Onsager's bound for 32 ions in a quartic trap

32 classical point ions move in three dimensions, each of charge q = 1. A pair at distance r has the energy qq′/r, and the trap gives each particle ρ⁴/4 − ρ²/2, where ρ is its distance from the centre. Enclose the lowest energy E₀.

Bounds are rounded outwards (lower ones down, upper ones up). Gaps come from the printed bounds.

Onsager's idea is to smear each charge over a ball of radius a. By Newton's theorem that can only lower the repulsions, and it adds the self-energy 3q²/(5a). The result is a charged fluid, whose energy is convex in its density, so it can't lie below the fluid's equilibrium.

Averaging over the ball takes ρ² to ρ² + (3/5)a² and ρ⁴ to ρ⁴ + 2a²ρ² + (3/7)a⁴. With a = 0.61 (the best in a scan by steps of 0.01), a ball in the well W = ρ⁴/4 − 1.3721ρ²/2 thus has the true trap energy minus 0.13833. In equilibrium Gauss's law puts the charge y = ρ²W′ = ρ⁵ − 1.3721ρ³ within ρ, so the fluid runs from ρ = 1.1714 to R = 2.14653, where y = 32. Its energy ∫ (y/ρ + W) dy is the rise of 0.694444ρ⁹ − 2.20516ρ⁷ + 1.69439ρ⁵ between them, which is 286.09 with the unrounded edges and coefficients. Correcting 32 trap energies, and removing 32 self-energies of 0.98361, gives E₀ ≥ 259.04. These other radii do worse:
a | coefficient of ρ²/2 | inner edge | outer edge | self-energy | lower bound
0.31 | −1.0961 | 1.047 | 2.116 | 1.9355 | 240.2
0.41 | −1.1681 | 1.081 | 2.124 | 1.4634 | 252.3
0.51 | −1.2601 | 1.123 | 2.134 | 1.1765 | 257.5
0.71 | −1.5041 | 1.226 | 2.162 | 0.8451 | 257.9
0.81 | −1.6561 | 1.287 | 2.179 | 0.7407 | 255.0
1.01 | −2.0201 | 1.421 | 2.222 | 0.5941 | 245.0

The best of 300 numerical descents gives 259.04 ≤ E₀ ≤ 261.18. Its particles lie at these ρ:
fluid | crystal | 2a | median distance to the nearest particle
1.17–2.15 | 32 at 1.80 | 1.22 | 1.15

Overlapping balls account for 0.1% of the gap (uncertified, from unrounded values): 60 pairs within 1.22, the closest at 1.15. The rest is the smeared crystal's energy above the fluid's. Relative to the correlation energy, 45.19, by which the crystal undercuts the 306.37 of a fluid in the true trap, the gap is 4.7%.